An exciton in a polarizable monolayer

The Rytova–Keldysh attraction with screening length r₀ = 2 is v = ∫₀^∞ e^(−t) dt/√(r² + 4t²). In excitonic units the relative motion in the continuum plane has H = −½∇² + V, with V = −v. Enclose E, the third level with angular momentum m = 1.

Bounds are rounded outwards (lower ones down, upper ones up), and coefficients so as to lower each tangent and raise the parabola. Gaps and percentages come from the printed numbers.

On radial functions, with measure r dr, H = −½(d²/dr² + (1/r)d/dr) + 0.5/r² + V. Near 0, v ≈ 0.5 ln(2.246/r) + 0.25r, and far out v ≈ 1/r − 4/r³. Since V ≥ −1/r, the Coulomb level with two nodes, n = 7/2, gives E ≥ −1²/(2·3.5²) = −2/49. V is convex in 1/r, so it lies above its tangent at r = 13, −0.00273 − 0.9445/r. Hence E ≥ −0.00273 − 0.9445²/(2·3.5²) ≥ −0.03915. V is concave in r², so it lies below the parabola −0.04034 + 0.000009789r² that touches at r = 37. Its frequency is ω = √0.000019578, so E ≤ −0.04034 + 6ω ≤ −0.01379.

Some values, each from the unrounded v:
r | r·v | V | tangent | parabola
0.6 | 0.470 | −0.783 | −1.58 | −0.0403
2 | 0.755 | −0.377 | −0.475 | −0.0403
5 | 0.911 | −0.182 | −0.192 | −0.0401
10 | 0.968 | −0.0968 | −0.0972 | −0.0394
20 | 0.991 | −0.0495 | −0.0500 | −0.0364
30 | 0.996 | −0.0332 | −0.0342 | −0.0315
50 | 0.998 | −0.0200 | −0.0216 | −0.0159
100 | 1.00 | −0.0100 | −0.0122 | 0.0576

Temple's E ≥ ⟨H⟩ − variance/(ρ − ⟨H⟩) needs a floor ρ under all but three levels of m = 1. The tangent at r = 21, with n = 9/2, gives −0.00076 − 0.9757²/(2·4.5²) ≥ −0.02427. That is used as ρ.

Lehmann's and Ritz's bounds from r (1 + αr)exp(−αr), with a geometric sequence of α chosen afresh in each row. The moments (uncertified) are Ritz's, and the variance is that of the mixture with the highest Temple bound. Gaps are relative to the binding at the best upper bound.
functions | first α | ratio | ⟨r⟩ | ⟨v⟩ | variance | lower | upper | gap/binding | seconds, given the α
3 | 0.2 | 1.5 | 21.5 | 0.0635 | 2.3e-5 | −0.0363 | −0.0338 | 0.074 | 0.01
4 | 0.2 | 1.5 | 21.4 | 0.0636 | 1.6e-5 | −0.0356 | −0.0338 | 0.053 | 0.01
5 | 0.2 | 1.5 | 21.7 | 0.0624 | 1.7e-6 | −0.03410 | −0.03391 | 0.0056 | 0.01
7 | 0.2 | 1.5 | 21.7 | 0.0622 | 4.9e-7 | −0.033972 | −0.033920 | 0.0015 | 0.02
10 | 0.2 | 1.3 | 21.5 | 0.0627 | 1.9e-7 | −0.033945 | −0.033932 | 3.8e-4 | 0.02
14 | 0.1 | 1.3 | 21.5 | 0.0627 | 1.1e-8 | −0.0339366 | −0.0339354 | 3.5e-5 | 0.03
19 | 0.1 | 1.3 | 21.5 | 0.0627 | 1.0e-10 | −0.033935427 | −0.033935416 | 3.2e-7 | 0.04

So −0.033935427 ≤ E ≤ −0.033935416. Half of the variance comes from r < 0.86 with three functions, and from r < 0.19 with 19. Relative to the binding energy, the earlier lower bounds fall short of the best upper one by 20% (Coulomb) and 15% (tangent). With reduced mass 0.2 and mean permittivity 3, the units are 0.794 nm and 605 meV, and the binding is about 20.5 meV.

Varying r₀:
r₀ | tangent | parabola | lower | upper
0.7 | −0.04057 | −0.01386 | −0.038087 | −0.038084
1.4 | −0.03991 | −0.01383 | −0.035628 | −0.035624
2 | −0.03915 | −0.01379 | −0.033936 | −0.033935
2.8 | −0.038 | −0.01372 | −0.032077 | −0.032075
5.6 | −0.03403 | −0.01334 | −0.027521 | −0.027520